A lower bound worked in full for cyanamide (H₂NCN), (4e, 4o)

The model geometry is Cs, with these bond lengths in Å: C–N1 1.33; C–N2 1.16; N1–H1, N1–H2 1.01. Angles: N1–C–N2 180°, H1–N1–C 118°, H1–N1–H2 116°. H is the Coulomb Hamiltonian of 4 electrons in the 4 natural orbitals of a ¹A′ CASSCF/cc-pVDZ solution, with 9 inner orbitals (8 a′, 1 a″) kept full.

Orbitals (Cs labels; main atomic weights):
1 (a′): π(C–N2); N2 2p 60%, C 2p 37%
2 (a″): π(C–N2); N2 2p 52%, C 2p 47%
3 (a″): π*(C–N2); C 2p 49%, N2 2p 48%
4 (a′): π*(C–N2); C 2p 52%, N2 2p 40%

With E_pq = Σ_σ a†_pσ a_qσ, and leaving out the constant energy of the nuclei and inner orbitals, H = Σ h_pq E_pq + ½ Σ (pq|rs)(E_pq E_rs − δ_qr E_ps). The integrals below, rounded to whole millihartrees (mEh), define this finite model, whose lower bounds say nothing about the continuum. Those not related to them by permutation symmetry are zero.
h₁₁ = −1949, h₂₂ = −1954, h₃₃ = −1569, h₄₄ = −1499, h₁₄ = −150, h₂₃ = 143
(11|11) = 542, (22|22) = 530, (33|33) = 583, (44|44) = 573, (11|22) = 491, (11|33) = 505, (11|44) = 538, (22|33) = 541, (22|44) = 497, (33|44) = 532
(12|12) = 22, (13|13) = 16, (14|14) = 157, (23|23) = 161, (24|24) = 15, (34|34) = 22
(11|14) = 67, (11|23) = −55, (12|13) = −5, (12|24) = 2, (12|34) = −19, (13|24) = −15, (13|34) = 4, (14|22) = 39, (14|23) = −128, (14|33) = 47, (14|44) = 42, (22|23) = −40, (23|33) = −45, (23|44) = −31, (24|34) = −1

Enclose its lowest singlet energy E by a trial state and a certificate short enough to check.

Energy bounds are rounded outwards (lower ones down, upper ones up), and floors on eigenvalues and the certificate's constant are rounded down. Gaps come from the printed energies.

The determinant Φ with occupations |2200⟩ has E₀ = 2h₁₁ + 2h₂₂ + (11|11) + (22|22) + 4(11|22) − 2(12|12) = −4814. These orthogonal functions have its spin:
E₃₂E₄₁Φ, with squared norm 4 and coupling to Φ −2(13|24) + 4(14|23) = −482
E₃₂²Φ/2, with coupling to Φ (23|23) = 161, lies −2h₂₂ + 2h₃₃ − (22|22) + (33|33) − 4(11|22) + 4(11|33) + 2(12|12) − 2(13|13) = 891 above it
E₄₁²Φ/2, with coupling to Φ (14|14) = 157
E₃₁²E₄₂²Φ/4, with coupling to Φ 0
On Φ and these, H − E₀ has the lower triangle [0; −482, 4910; 161, −474, 891; 157, −474, 0, 969; 0, −482, 157, 161, 1918]. The coefficients 1, 0.07, −0.14, −0.12, 0.04 give E ≤ −4814 − 80.4446/1.0552 ≤ −4890.23. Full CI, which is numerically exact, gives E ≤ −4892.355, so the correlation energy E₀ − E is 78.355 mEh.

On 4 electrons, H is a sum over pairs of K = (h + h′)/3 + v, where h and h′ act on the pair's two electrons and v is their repulsion. A singlet has on average 3 singlet and 3 triplet pairs. Each costs at least K's lowest eigenvalue for its spin (the D condition). The normalized pair 11 has 2×(−1949)/3 + 542 = −757.3, and 12 has (−1949 − 1954)/3 + 491 ± 22. Here are K's blocks, as rounded lower triangles, each with a floor on its eigenvalues that was proved by exact elimination.
Singlet 11, 14, 22, 23, 33, 44: [−757.3; 24.0, −454.3; 22.0, 2.8, −772.7; −7.1, −34.0, 10.8, −472.3; 16.0, 5.7, 161.0, 3.8, −463.0; 157.0, −11.3, 15.0, −1.4, 22.0, −426.3] ≥ −846.7
Singlet 12, 13, 24, 34: [−788.0; −12.3, −651.7; −9.0, −147.0, −639.0; −143.0, 1.0, 15.7, −468.7] ≥ −844.8
Triplet 12, 13, 24, 34: [−832.0; −2.3, −683.7; 13.0, 109.0, −669.0; 113.0, 7.0, 17.7, −512.7] ≥ −868.8
Triplet 14, 23: [−768.3; −4.0, −794.3] ≥ −795.0
So E ≥ −3×846.7 − 3×868.8 = −5146.5, a gap of 324% of the correlation energy.

Holes give the Q condition. The full shell has the Fock elements F₁₁ = −1949 + 542 + 2×491 − 22 + 2×505 − 16 + 2×538 − 157 = 1466, F₂₂ = −1954 + 530 + 2×491 − 22 + 2×541 − 161 + 2×497 − 15 = 1436, F₃₃ = −1569 + 583 + 2×505 − 16 + 2×541 − 161 + 2×532 − 22 = 1971, F₄₄ = −1499 + 573 + 2×538 − 157 + 2×497 − 15 + 2×532 − 22 = 2014, F₁₄ = 125 and F₂₃ = −108, and the energy tr(h + F) = −84. Its 4 holes have −F for h and the same repulsion, and form 3 singlet and 3 triplet pairs.
Singlet 11, 14, 22, 23, 33, 44: [−435.3; 35.8, −465.0; 22.0, 2.8, −427.3; −7.1, −34.0, −5.7, −433.7; 16.0, 5.7, 161.0, −12.7, −731.0; 157.0, 0.5, 15.0, −1.4, 22.0, −769.7] ≥ −836.2
Singlet 12, 13, 24, 34: [−454.3; −24.0, −624.7; −0.7, −147.0, −638.0; −143.0, 9.3, 4.0, −774.3] ≥ −829.1
Triplet 12, 13, 24, 34: [−498.3; −14.0, −656.7; 4.7, 109.0, −668.0; 113.0, −1.3, 6.0, −818.3] ≥ −854.4
Triplet 14, 23: [−779.0; −4.0, −755.7] ≥ −779.7
So E ≥ −84 − 3×836.2 − 3×854.4 = −5155.8, a gap of 336%.

Subtracting squares first does better. Let γ_pq = ⟨E_pq⟩ and Γ_pq,rs = Σ_στ ⟨a†_pσ a†_qτ a_sτ a_rσ⟩ = Γ_qp,sr = Γ_rs,pq in a real state, so that ⟨H⟩ = Σ h_pq γ_pq + ½ Σ (pr|qs) Γ_pq,rs. ‖B‖² is ⟨B†B⟩ summed over any spin components, P†_pq = a†_p↑a†_q↓ + a†_q↑a†_p↓ (one term if p = q), and σ_pq = a†_p σ a_q with Pauli's matrices.
s₁ = ‖E₂₃ − 0.95E₁₄ + 0.29E₃₂ − 0.28E₄₁‖² = 0.0784γ₁₁ + 0.0841γ₂₂ + γ₃₃ + 0.9025γ₄₄ + 0.9809Γ₁₄,₄₁ + 1.0841Γ₂₃,₃₂ + 0.532Γ₁₁,₄₄ − 1.111Γ₁₂,₄₃ − 2.0624Γ₁₃,₄₂ + 0.58Γ₂₂,₃₃
s₂ = ‖P†₂₂ + 0.87P†₁₁ + 0.17P†₃₃ + 0.13P†₄₄‖² = 1.8027 − 0.7569γ₁₁ − γ₂₂ − 0.0289γ₃₃ − 0.0169γ₄₄ + 0.37845Γ₁₁,₁₁ + 0.5Γ₂₂,₂₂ + 0.01445Γ₃₃,₃₃ + 0.00845Γ₄₄,₄₄ + 0.87Γ₁₁,₂₂ + 0.1479Γ₁₁,₃₃ + 0.1131Γ₁₁,₄₄ + 0.17Γ₂₂,₃₃ + 0.13Γ₂₂,₄₄ + 0.0221Γ₃₃,₄₄
s₃ = ‖E₃₄ − 0.95E₂₁ − 0.43E₄₃ + 0.39E₁₂‖² = 0.9025γ₁₁ + 0.1521γ₂₂ + 0.1849γ₃₃ + γ₄₄ + 1.0546Γ₁₂,₂₁ + 1.1849Γ₃₄,₄₃ − 0.741Γ₁₁,₂₂ − 2.2354Γ₁₃,₂₄ + 1.597Γ₁₄,₂₃ − 0.86Γ₃₃,₄₄
s₄ = ‖P†₁₁ + 0.43P†₁₄ + 0.14P†₄₄ − 0.08P†₂₃‖² = 1.4022 − 1.1849γ₁₁ − 0.0064γ₂₂ − 0.0064γ₃₃ − 0.2045γ₄₄ − 0.9804γ₁₄ + 0.5Γ₁₁,₁₁ + 0.1849Γ₁₄,₁₄ + 0.1849Γ₁₄,₄₁ + 0.0064Γ₂₃,₂₃ + 0.0064Γ₂₃,₃₂ + 0.0098Γ₄₄,₄₄ + 0.86Γ₁₁,₁₄ − 0.16Γ₁₁,₂₃ + 0.14Γ₁₁,₄₄ − 0.0688Γ₁₄,₂₃ − 0.0688Γ₁₄,₃₂ + 0.1204Γ₁₄,₄₄ − 0.0224Γ₂₃,₄₄
s₅ = ‖P†₁₂ − 0.8P†₁₃ + 0.52P†₂₄‖² = 3.8208 − 1.64γ₁₁ − 1.2704γ₂₂ − 0.64γ₃₃ − 0.2704γ₄₄ − 1.04γ₁₄ + 1.6γ₂₃ + Γ₁₂,₁₂ + Γ₁₂,₂₁ + 0.64Γ₁₃,₁₃ + 0.64Γ₁₃,₃₁ + 0.2704Γ₂₄,₂₄ + 0.2704Γ₂₄,₄₂ − 1.6Γ₁₂,₁₃ + 1.04Γ₁₂,₂₄ − 1.6Γ₁₂,₃₁ + 1.04Γ₁₂,₄₂ − 0.832Γ₁₃,₂₄ − 0.832Γ₁₃,₄₂
s₆ = ‖E₂₄ − 0.95E₁₃‖² = 0.9025γ₃₃ + γ₄₄ + 0.9025Γ₁₃,₃₁ + Γ₂₄,₄₂ − 1.9Γ₁₄,₃₂
s₇ = ‖σ₂₃ − 0.94σ₁₄ − 0.19σ₃₂ + 0.17σ₄₁‖² = 0.0867γ₁₁ + 0.1083γ₂₂ + 3γ₃₃ + 2.6508γ₄₄ − 1.825Γ₁₄,₁₄ − 0.9125Γ₁₄,₄₁ − 2.0722Γ₂₃,₂₃ − 1.0361Γ₂₃,₃₂ + 0.9588Γ₁₁,₄₄ − 1.3944Γ₁₂,₃₄ − 0.6972Γ₁₂,₄₃ + 3.8892Γ₁₃,₂₄ + 1.9446Γ₁₃,₄₂ + 1.14Γ₂₂,₃₃
s₈ = ‖E₁₄ + 0.95E₂₃ − 0.04E₃₂ − 0.03E₄₁‖² = 0.0009γ₁₁ + 0.0016γ₂₂ + 0.9025γ₃₃ + γ₄₄ + 1.0009Γ₁₄,₄₁ + 0.9041Γ₂₃,₃₂ − 0.06Γ₁₁,₄₄ − 0.137Γ₁₂,₄₃ + 1.9024Γ₁₃,₄₂ − 0.076Γ₂₂,₃₃
s₉ = ‖E₁₂ − 0.94E₄₃ + 0.43E₂₁ − 0.38E₃₄‖² = 0.1849γ₁₁ + γ₂₂ + 0.8836γ₃₃ + 0.1444γ₄₄ + 1.1849Γ₁₂,₂₁ + 1.028Γ₃₄,₄₃ + 0.86Γ₁₁,₂₂ − 2.2068Γ₁₃,₂₄ − 1.5684Γ₁₄,₂₃ + 0.7144Γ₃₃,₄₄
s₁₀ = ‖P†₂₂ + 0.36P†₂₃ + 0.11P†₃₃‖² = 1.2713 − 1.1296γ₂₂ − 0.1417γ₃₃ − 0.7992γ₂₃ + 0.5Γ₂₂,₂₂ + 0.1296Γ₂₃,₂₃ + 0.1296Γ₂₃,₃₂ + 0.00605Γ₃₃,₃₃ + 0.72Γ₂₂,₂₃ + 0.11Γ₂₂,₃₃ + 0.0792Γ₂₃,₃₃

In ⟨H⟩ − 204.6s₁ − 44s₂ − 38s₃ − 68s₄ − 5.2s₅ − 52.4s₆ − 19s₇ − 63s₈ − 12s₉ − 25.8s₁₀, these coefficients change:
constant: −1.8027×44 − 1.4022×68 − 3.8208×5.2 − 1.2713×25.8 ≥ −227.34
γ₁₁: −1949 − 0.0784×204.6 + 0.7569×44 − 0.9025×38 + 1.1849×68 + 1.64×5.2 − 0.0867×19 − 0.0009×63 − 0.1849×12 ≈ −1880.85
γ₂₂: −1954 − 0.0841×204.6 + 44 − 0.1521×38 + 0.0064×68 + 1.2704×5.2 − 0.1083×19 − 0.0016×63 − 12 + 1.1296×25.8 ≈ −1910.96
γ₃₃: −1569 − 204.6 + 0.0289×44 − 0.1849×38 + 0.0064×68 + 0.64×5.2 − 0.9025×52.4 − 3×19 − 0.9025×63 − 0.8836×12 + 0.1417×25.8 ≈ −1943.69
γ₄₄: −1499 − 0.9025×204.6 + 0.0169×44 − 38 + 0.2045×68 + 0.2704×5.2 − 52.4 − 2.6508×19 − 63 − 0.1444×12 ≈ −1873.09
γ₁₄: −300 + 0.9804×68 + 1.04×5.2 ≈ −227.92
γ₂₃: 286 − 1.6×5.2 + 0.7992×25.8 ≈ 298.3
Γ₁₁,₁₁: 271 − 0.37845×44 − 0.5×68 ≈ 220.35
Γ₁₂,₁₂: 491 − 5.2 = 485.8
Γ₁₂,₂₁: 22 − 1.0546×38 − 5.2 − 1.1849×12 ≈ −37.49
Γ₁₃,₁₃: 505 − 0.64×5.2 ≈ 501.67
Γ₁₃,₃₁: 16 − 0.64×5.2 − 0.9025×52.4 ≈ −34.62
Γ₁₄,₁₄: 538 − 0.1849×68 + 1.825×19 ≈ 560.1
Γ₁₄,₄₁: 157 − 0.9809×204.6 − 0.1849×68 + 0.9125×19 − 1.0009×63 ≈ −101.98
Γ₂₂,₂₂: 265 − 0.5×44 − 0.5×25.8 = 230.1
Γ₂₃,₂₃: 541 − 0.0064×68 + 2.0722×19 − 0.1296×25.8 ≈ 576.59
Γ₂₃,₃₂: 161 − 1.0841×204.6 − 0.0064×68 + 1.0361×19 − 0.9041×63 − 0.1296×25.8 ≈ −101.86
Γ₂₄,₂₄: 497 − 0.2704×5.2 ≈ 495.59
Γ₂₄,₄₂: 15 − 0.2704×5.2 − 52.4 ≈ −38.81
Γ₃₃,₃₃: 291.5 − 0.01445×44 − 0.00605×25.8 ≈ 290.71
Γ₃₄,₄₃: 22 − 1.1849×38 − 1.028×12 ≈ −35.36
Γ₄₄,₄₄: 286.5 − 0.00845×44 − 0.0098×68 ≈ 285.46
Γ₁₁,₁₄: 134 − 0.86×68 = 75.52
Γ₁₁,₂₂: 22 − 0.87×44 + 0.741×38 − 0.86×12 ≈ 1.56
Γ₁₁,₂₃: −10 + 0.16×68 = 0.88
Γ₁₁,₃₃: 16 − 0.1479×44 ≈ 9.49
Γ₁₁,₄₄: 157 − 0.532×204.6 − 0.1131×44 − 0.14×68 − 0.9588×19 + 0.06×63 ≈ 19.22
Γ₁₂,₁₃: −110 + 1.6×5.2 = −101.68
Γ₁₂,₂₄: 4 − 1.04×5.2 ≈ −1.41
Γ₁₂,₃₁: −10 + 1.6×5.2 = −1.68
Γ₁₂,₃₄: −30 + 1.3944×19 ≈ −3.51
Γ₁₂,₄₂: 78 − 1.04×5.2 ≈ 72.59
Γ₁₂,₄₃: −256 + 1.111×204.6 + 0.6972×19 + 0.137×63 ≈ −6.81
Γ₁₃,₂₄: −38 + 2.2354×38 + 0.832×5.2 − 3.8892×19 + 2.2068×12 ≈ 3.86
Γ₁₃,₄₂: −256 + 2.0624×204.6 + 0.832×5.2 − 1.9446×19 − 1.9024×63 ≈ 13.49
Γ₁₄,₂₃: −38 − 1.597×38 + 0.0688×68 + 1.5684×12 ≈ −75.19
Γ₁₄,₃₂: −30 + 0.0688×68 + 1.9×52.4 ≈ 74.24
Γ₁₄,₄₄: 84 − 0.1204×68 ≈ 75.81
Γ₂₂,₂₃: −80 − 0.72×25.8 ≈ −98.58
Γ₂₂,₃₃: 161 − 0.58×204.6 − 0.17×44 − 1.14×19 + 0.076×63 − 0.11×25.8 ≈ 15.14
Γ₂₂,₄₄: 15 − 0.13×44 = 9.28
Γ₂₃,₃₃: −90 − 0.0792×25.8 ≈ −92.04
Γ₂₃,₄₄: −2 + 0.0224×68 ≈ −0.48
Γ₃₃,₄₄: 22 − 0.0221×44 + 0.86×38 − 0.7144×12 ≈ 45.13
Sharing each, unrounded, among its equal moments gives new integrals, and a new K.
Singlet 11, 14, 22, 23, 33, 44: [−813.21; −0.32, −793.20; 1.56, 2.83, −813.77; 0.62, −0.47, 0.61, −810.15; 9.49, 5.66, 15.14, 5.23, −714.38; 19.22, −0.11, 9.28, −0.34, 45.13, −677.81] ≥ −816.33
Singlet 12, 13, 24, 34: [−815.63; −1.96, −807.79; −2.40, 8.68, −804.56; −5.16, 13.01, 17.72, −775.62] ≥ −816.32
Triplet 12, 13, 24, 34: [−740.64; −0.28, −738.56; 0.99, −4.82, −726.95; 1.65, −5.01, 19.72, −704.90] ≥ −740.73
Triplet 14, 23: [−589.23; −74.71, −606.43] ≥ −673.04
So E ≥ −227.34 − 3×816.33 − 3×740.73 = −4898.52, a gap of 7.9%, and with the short trial state −4898.52 ≤ E ≤ −4890.23.

What each square buys, with the weights optimized afresh each time:
square | E ≥ with those up to it | E ≥ with all but it
s₁ | −4961.3 | −5119
s₂ | −4945.6 | −4920.1
s₃ | −4932.6 | −4920.8
s₄ | −4919.9 | −4923.2
s₅ | −4909.7 | −4903.5
s₆ | −4908.3 | −4904.9
s₇ | −4906.7 | −4903.8
s₈ | −4905.7 | −4905.3
s₉ | −4904.7 | −4905.5
s₁₀ | −4898.1 | −4904.7

A semidefinite program over all squares of aa, a†a† and a†a (DQG) certifies −4894.77 (a gap of 3.1%, in 0.04 s). Adding T1 and T2′, the sums of two squares of cubic operators whose three-electron terms cancel, gives −4893.027 (a gap of 0.86%, in 0.09 s).